Effective mass along ∇x from the ground state's density, in a hexagonal lattice with space group P31m

In the infinite continuum, H = −∇² + (∇²√ρ)/√ρ has ground state √ρ, where

ρ = 1 − 0.1 C₁ + 0.15 C₂ − 0.2 C₃
C₁ = cos z
C₂ = [cos x + cos y + cos(x − y)] sin z
C₃ = sin(2x − y) − sin(x − 2y) − sin(x + y)

The coordinates are the phases of the reciprocal basis vectors, in which ∇² = ∂x² + ∂x∂y + ∂y² + 0.25∂z². For small k along ∇x the lowest band is φ|k|². Bound φ = m/m*, which is also a mean-field condensate's superfluid fraction at this density.

Bounds and percentage ranges are rounded outwards (lower limits down, upper ones up). Percentages come from the printed numbers.

For periodic u, the state √ρ exp(iκ(x + u)) has energy κ²J, where J = ⟨ρ|∇(x + u)|²⟩ is a mean over the cell. The best u is exact to order κ², so φ = min J. Subdividing the cell proves 0.38 ≤ ρ ≤ 1.62, so φ ≥ 0.38. By Cauchy–Schwarz, any conserved current also gives a lower bound. A uniform one gives φ ≥ 1/⟨1/ρ⟩ ≥ 0.90. At fixed x, ρ averages to 1, so no u(x) improves on φ ≤ 1.

Any u has a residual r = ∇·ρ∇(x + u), and correcting it would lower J by exactly ⟨r (−∇·ρ∇)⁻¹ r⟩. Replacing ρ there by its extremes puts the minimum between J − R/0.38 and J − R/1.62, where R = ⟨r (−∇²)⁻¹ r⟩. These 35 waves are needed, with −∇²f = tf:

wave | t | mean square
f₁ = sin x sin z | 1.25 | 1/4
f₂ = cos(y − z) − cos(x − y + z) | 1.25 | 1
f₃ = cos(y + z) − cos(x − y − z) | 1.25 | 1
f₄ = cos(2x − y) − cos(x + y) | 3 | 1
f₅ = sin x | 1 | 1/2
f₆ = cos y − cos(x − y) | 1 | 1
f₇ = sin y + sin(x − y) | 1 | 1
f₈ = sin x cos z | 1.25 | 1/4
f₉ = sin(y − z) + sin(x − y + z) | 1.25 | 1
f₁₀ = sin(y + z) + sin(x − y − z) | 1.25 | 1
f₁₁ = sin x sin 2z | 2 | 1/4
f₁₂ = sin x cos 2z | 2 | 1/4
f₁₃ = cos(y − 2z) − cos(x − y + 2z) | 2 | 1
f₁₄ = sin(y − 2z) + sin(x − y + 2z) | 2 | 1
f₁₅ = sin(y + 2z) + sin(x − y − 2z) | 2 | 1
f₁₆ = sin(2x − y) + sin(x + y) | 3 | 1
f₁₇ = cos(2x − y + z) − cos(x + y − z) | 3.25 | 1
f₁₈ = cos(2x − y − z) − cos(x + y + z) | 3.25 | 1
f₁₉ = sin 2x | 4 | 1/2
f₂₀ = sin(2x − y + 2z) + sin(x + y − 2z) | 4 | 1
f₂₁ = sin(2x − y − 2z) + sin(x + y + 2z) | 4 | 1
f₂₂ = sin 2y + sin(2x − 2y) | 4 | 1
f₂₃ = sin 2x cos z | 4.25 | 1/4
f₂₄ = sin(2y − z) + sin(2x − 2y + z) | 4.25 | 1
f₂₅ = sin(2y + z) + sin(2x − 2y − z) | 4.25 | 1
f₂₆ = sin 2x cos 2z | 5 | 1/4
f₂₇ = sin(2y − 2z) + sin(2x − 2y + 2z) | 5 | 1
f₂₈ = sin(3x − y + z) + sin(2x + y − z) | 7.25 | 1
f₂₉ = sin(3x − y − z) + sin(2x + y + z) | 7.25 | 1
f₃₀ = sin(3x − 2y + z) + sin(x + 2y − z) | 7.25 | 1
f₃₁ = sin(3x − 2y − z) + sin(x + 2y + z) | 7.25 | 1
f₃₂ = sin(2x − 3y + z) − sin(x − 3y + z) | 7.25 | 1
f₃₃ = sin 3x | 9 | 1/2
f₃₄ = sin 3y + sin(3x − 3y) | 9 | 1
f₃₅ = sin(4x − 2y) + sin(2x + 2y) | 12 | 1

∇x·∇C₁ = 0, ∇x·∇C₂ = −f₁ − 0.25 f₂ + 0.25 f₃ and ∇x·∇C₃ = 1.5 f₄. So u = 0 has r = −0.15 f₁ − 0.0375 f₂ + 0.0375 f₃ − 0.3 f₄ and R = 0.15²×(1/4)/1.25 + 0.0375²×1/1.25 + 0.0375²×1/1.25 + 0.3²×1/3 ≈ 0.03675, giving 0.903 ≤ φ ≤ 0.978. Next vary u in f₁, f₂ and f₄.

−∇·(C₁∇f₁) = (3/4) f₁₁
−∇·(C₂∇f₁) = (1/8) f₇ − (1/8) f₁₄ − (1/8) f₁₅ + (3/8) f₁₆ + (1/2) f₁₉ − (1/4) f₂₀ − (1/4) f₂₁ − (5/8) f₂₆
−∇·(C₃∇f₁) = −(1/16) f₉ + (1/16) f₁₀ + (5/16) f₂₄ − (5/16) f₂₅ − (11/16) f₂₈ + (11/16) f₂₉
−∇·(C₁∇f₂) = (1/2) f₆ + (3/4) f₁₃
−∇·(C₂∇f₂) = (1/4) f₅ − (1/8) f₇ − (1/2) f₁₂ + (1/4) f₁₄ + (3/8) f₁₆ − (1/2) f₂₀ + (1/2) f₂₂ − (5/8) f₂₇
−∇·(C₃∇f₂) = (1/4) f₈ + (1/8) f₁₀ + (5/4) f₂₃ + (5/8) f₂₄ − (11/8) f₃₀ + (11/8) f₃₂
−∇·(C₁∇f₄) = (3/2) f₁₇ + (3/2) f₁₈
−∇·(C₂∇f₄) = (3/8) f₉ − (3/8) f₁₀ + (3/4) f₂₄ − (3/4) f₂₅ + (9/8) f₂₈ − (9/8) f₂₉ + (9/8) f₃₀ − (9/8) f₃₁
−∇·(C₃∇f₄) = (3/4) f₁₆ − (9/2) f₃₃ − (9/4) f₃₄ + 3 f₃₅

With coefficients c₁, c₂ and c₄, J = 1 + 0.075 c₁ + 0.075 c₂ + 0.6 c₄ + 0.3125 c₁² + 1.25 c₂² + 3 c₄². Near its minimum, u = −0.12 f₁ − 0.03 f₂ − 0.1 f₄ has J ≈ 0.96438 and
r = 0.0375 f₃ + 0.001125 f₅ − 0.0015 f₆ + 0.0016875 f₇ − 0.0015 f₈ + 0.007125 f₉ − 0.007875 f₁₀ − 0.009 f₁₁ − 0.00225 f₁₂ − 0.00225 f₁₃ − 0.001125 f₁₄ − 0.00225 f₁₅ − 0.0065625 f₁₆ − 0.015 f₁₇ − 0.015 f₁₈ + 0.009 f₁₉ − 0.00675 f₂₀ − 0.0045 f₂₁ + 0.00225 f₂₂ − 0.0075 f₂₃ − 0.00375 f₂₅ − 0.01125 f₂₆ − 0.0028125 f₂₇ + 0.033375 f₂₈ − 0.033375 f₂₉ + 0.025125 f₃₀ − 0.016875 f₃₁ − 0.00825 f₃₂ + 0.09 f₃₃ + 0.045 f₃₄ − 0.06 f₃₅.
Then R ≈ 0.00285 (its largest parts being 39% from f₃, 16% from f₃₃ and 11% from f₃₅), so 0.9568 ≤ φ ≤ 0.9627. The best u has the symmetry of ∇x·∇ρ, and all such waves up to a cutoff give:

symmetrized waves in u | J ≤ | φ ≥ | φ ≤ | width/(1 − φ) | time
17 with t ≤ 3 | 0.9632 | 0.9587 | 0.9621 | 8.8% | 1 ms
40 with t ≤ 4.25 | 0.9630 | 0.9589 | 0.9621 | 8.3% | 1 ms
90 with t ≤ 7.25 | 0.9625 | 0.9596 | 0.9618 | 5.7% | 2 ms
201 with t ≤ 13 | 0.96132 | 0.96108 | 0.96127 | 0.49% | 5 ms
288 with t ≤ 16 | 0.96131 | 0.96110 | 0.96126 | 0.41% | 9 ms

So 1.04030 ≤ m*/m ≤ 1.04048. The table's percentages take 1 − φ as 0.03874. Second order in ρ − 1 gives 1 − 0.03675, which is provably too high, by 5.1% to 5.6% of 1 − φ. Along ∇z, φ lies in [0.9914, 0.9915], so that direction is lighter.

Changing the modulation gives:

ρ | second order | certified φ
1 − 0.05 C₁ + 0.075 C₂ − 0.1 C₃ | 0.9908 | [0.9906, 0.9907]
1 + 0.15 C₂ − 0.2 C₃ | 0.9633 | [0.9613, 0.9615]
1 − 0.1 C₁ − 0.2 C₃ | 0.9700 | [0.9685, 0.9687]
1 − 0.1 C₁ + 0.15 C₂ | 0.9933 | [0.9931, 0.9932]